Bazley's bounds for two particles on a 3-sphere, with van der Waals repulsion

Two spin-½ fermions on the surface of a 3-sphere in ℝ⁴ have H = −½(∇₁² + ∇₂²) + V, with V = 50/r⁶ along the chord r, for unit radius. E is the second level of symmetry ¹S, whose states are functions of r alone.

Bounds are rounded outwards (lower ones down, upper ones up). Gaps come from the printed numbers.

Write the state as f(r) times the free state with orbital momenta 0 and 0. On f, H = K + V, and means ⟨…⟩ have the weight r²(4 − r²)^(1/2) on [0, 2]. Here Krᵏ = ¼k(k + 4) rᵏ − k(k + 1) rᵏ⁻², so Kr² = −6 + 3r². ⟨Krᵏ⟩ = 0 gives ⟨r²⟩ = 2, ⟨r⁴⟩ = 5, ⟨r⁶⟩ = 14, ⟨r⁸⟩ = 42 and ⟨r¹⁰⟩ = 132.

K has eigenfunctions f₀ = 1 and f₁ = 1 − (1/2)r², at 0 and 3, and ⟨f₁²⟩ = ⟨1 − r² + (1/4)r⁴⟩ = 1 − 2 + 5/4 = 1/4. If P projects on the first n, Schwarz's inequality gives Bazley's V ≥ P(PV⁻¹P)⁻¹P. K plus this smaller operator is an n × n matrix with all other levels untouched, so its levels are lower bounds. V⁻¹ = r⁶/50 needs
⟨f₀|r⁶|f₀⟩ = ⟨r⁶⟩ = 14
⟨f₀|r⁶|f₁⟩ = ⟨r⁶ − (1/2)r⁸⟩ = 14 − 21 = −7
⟨f₁|r⁶|f₁⟩ = ⟨r⁶ − r⁸ + (1/4)r¹⁰⟩ = 14 − 42 + 33 = 5.
Normalized, V⁻¹ ≈ [[0.2800, −0.2800], [−0.2800, 0.4000]], which is inverted before rounding.
For n = 2, inverting and adding K gives [[11.905, 8.333], [8.333, 11.333]], with second eigenvalue 11.619 + √(0.286² + 8.333²) ≈ 19.957. Merging all its eigenvalues, 3.281 and 19.957, with the untouched 8, 15, … leaves E ≥ 8.000.

Against the weight's r², ⟨r⁻⁶⟩ diverges, so first-order theory gives no upper bound. Here are the bounds on E, with gaps relative to V's shift of this level, about 8.76.
n | lower | below the final upper bound
2 | 8.000 | 43%
3 | 10.447 | 15%
4 | 11.701 | 0.63%
8 | 11.75522 | 0.0078%
16 | 11.75589973 | 1.0×10⁻⁵%
32 | 11.7559006453 | 3.4×10⁻⁸%
Inner projections and Rayleigh–Ritz on 24 powers of r, odd ones included and the trial ones starting at r² (0.27 s), give 11.7559006436 ≤ E ≤ 11.7559006483. Altogether 11.7559006453 ≤ E ≤ 11.7559006483.